Stretching zero-point energy of trisilane

Consider the 8 bonds to hydrogen of trisilane (SMILES [SiH3][SiH2][SiH3]), leaving out all other motion: 1 and 2 are Si–H (1.493 Å, a = 1.47 Å⁻¹); 3, 4, 5 and 6 are Si–H (1.493 Å, a = 1.46 Å⁻¹); 7 and 8 are Si–H (1.496 Å, a = 1.48 Å⁻¹). With Δrᵢ a bond's extension and aᵢ its Morse parameter, let xᵢ = aᵢΔrᵢ ∈ ℝ, pᵢ = −i∂/∂xᵢ and yᵢ = 1 − exp(−xᵢ). Wilson's kinetic matrix and B3LYP/def2-SVP force constants, rounded and without couplings under 0.4%, give symmetric matrices g and f. In cm⁻¹, H = p·gp + y·fy, with

p·gp = 37.4(p₁² + p₂²) + 36.9(p₃² + p₄² + p₅² + p₆²) + 38(p₇² + p₈²) − 0.83(p₁p₃ + p₁p₄ + p₂p₅ + p₂p₆) − 0.82(p₃p₄ + p₅p₆) − 0.81p₇p₈,
y·fy = 32900(y₁² + y₂²) + 33400(y₃² + y₄² + y₅² + y₆²) + 32000(y₇² + y₈²) + 540(y₁y₃ + y₁y₄ + y₂y₅ + y₂y₆) + 550(y₃y₄ + y₅y₆) + 460y₇y₈.

Bound its lowest eigenvalue E. All claims are about this model, not about experiment.

Bounds, including any figure marked "at least", are rounded outwards (lower ones down, upper ones up); within lower bounds, ε and d·η/2 are rounded up, and the bonds' energies down. The percentages below come from the printed numbers.

Uncoupled, each bond would be a Morse oscillator with energy √(gᵢᵢfᵢᵢ) − gᵢᵢ/4, in all 2·1099.9110 + 4·1100.9372 + 2·1093.2239 = 8790.0186. Since |2gᵢⱼpᵢpⱼ| ≤ ε(gᵢᵢpᵢ² + gⱼⱼpⱼ²) for ε = |gᵢⱼ|/√(gᵢᵢgⱼⱼ), and likewise for f, paying for the cross terms leaves the shares (0.976, 0.976, 0.976, 0.976, 0.976, 0.976, 0.989, 0.989) of the gᵢᵢ and (0.982, 0.982, 0.982, 0.982, 0.982, 0.982, 0.992, 0.992) of the fᵢᵢ. So E ≥ 2·1076.83 + 4·1077.84 + 2·1082.85 = 8630.72, and with one quantum in bond 1 the next level is at least 10729.64.

Completing a square with any vector field F(x) gives p·gp ≥ div F − F·g⁻¹F. Take F = N(y − η) for a matrix N with diagonal d, so that div F = Σdᵢ(1 − yᵢ), and put η = f⁻¹d/2. What remains is a quadratic form, and

E ≥ tr N − d·η/2 whenever f − Nᵀg⁻¹N ⪰ 0.

For N = diag(1105.7, 1105.7, 1106.6, 1106.6, 1106.6, 1106.6, 1100.7, 1100.7) that matrix has the pivots 203, 203, 154, 9.11, 154, 9.11, 114, 7.65, and E ≥ 8839.2 − 73.16. The choice N = √(gf) makes the matrix vanish. Its trace is half the sum of the harmonic frequencies 2201.5, 2209.2, 2212.6, 2212.6, 2222.5, 2222.5, 2223.4, 2223.4, which before their rounding is at least 8863.9078. It has d = (1109.16, 1109.16, 1110.06, 1110.06, 1110.06, 1110.06, 1102.68, 1102.68) and η = (0.0166, 0.0166, 0.0163, 0.0163, 0.0163, 0.0163, 0.0171, 0.0171), whose unrounded values give d·η/2 ≤ 73.5584.

From above, take the product of exp(−bᵢ(1 − mᵢ)xᵢ + bᵢyᵢ), with b = (29.66, 29.66, 30.09, 30.09, 30.09, 30.09, 29.02, 29.02) and means ⟨y⟩ = m = (0.0166, 0.0166, 0.0164, 0.0164, 0.0164, 0.0164, 0.0171, 0.0171). Its energy is 4358.996 (kinetic) + 4358.255 (variances) + 73.798 (m·fm). Ritz's method multiplies it by polynomials in y. Each distance below is to the best opposite bound, 8790.353556 or 8790.353557, relative to the anharmonic correction 73.5584.

method | bound | distance | time
N diagonal | ≥ 8766.04 | 33% | 30 ms
N on bonds that meet (22 entries) | ≥ 8790.3494 | 0.0057% | 20 ms
N full (64 entries) | ≥ 8790.3494 | 0.0057% | 10 ms
degree 0 (1 function) | ≤ 8791.05 | 0.95% | 50 ms
degree 2 (45 functions) | ≤ 8790.3615 | 0.011% | 60 ms
degree 4 (495 functions) | ≤ 8790.353565 | 1.2×10⁻⁵% | 80 ms
degree 6 (3003 functions) | ≤ 8790.353557 | 1.4×10⁻⁶% | 200 ms

Temple's inequality, with the variance 0.0002146 at degree 6 and the next level's bound 10729.64, gives E ≥ 8790.353556. That beats the full N. So 8790.353556 ≤ E ≤ 8790.353557 for trisilane, and the uncoupled value is too low by at least 0.33.

Forcing some entries of N to zero, and maximizing its trace again, shows what the 5 kinds of pair with the largest |NᵢⱼNⱼᵢ| are worth; the loss is the fall in the lower bound. Couplings are relative to the geometric mean of the diagonal, and the correlation of the y's is the Ritz state's.

pairs | bonds | in g | in f | correlation | loss
(7,8) | Si–H, Si–H | −0.011 | 0.007 | −0.009 | 3.8
(1,3) (1,4) (2,5) (2,6) | Si–H, Si–H | −0.011 | 0.008 | −0.010 | 9.6
(3,4) (5,6) | Si–H, Si–H | −0.011 | 0.008 | −0.010 | 6.4
(3,5) (4,6) | Si–H, Si–H | 0 | 0 | 0.000 | <0.3
(3,6) (4,5) | Si–H, Si–H | 0 | 0 | 0.000 | <0.3

For other masses, recalculate the full N, and the Ritz value at degree 6 with b and m adapted to the new g. A deuteron on bond 1 makes g₁₁ = 19.34 and 8483.1415 ≤ E ≤ 8483.1457. A deuteron on bond 3 makes g₃₃ = 19.09 and 8483.0050 ≤ E ≤ 8483.0091. A deuteron on bond 7 makes g₇₇ = 19.69 and 8485.9171 ≤ E ≤ 8485.9213. In this model deuterium therefore prefers bond 3 (Si–H), by at least 0.13 cm⁻¹.

Gaps and ratios use the printed bounds unless stated. Intermediate decimals and uncertified values are each rounded from full precision. The final lower bound is from Temple's inequality.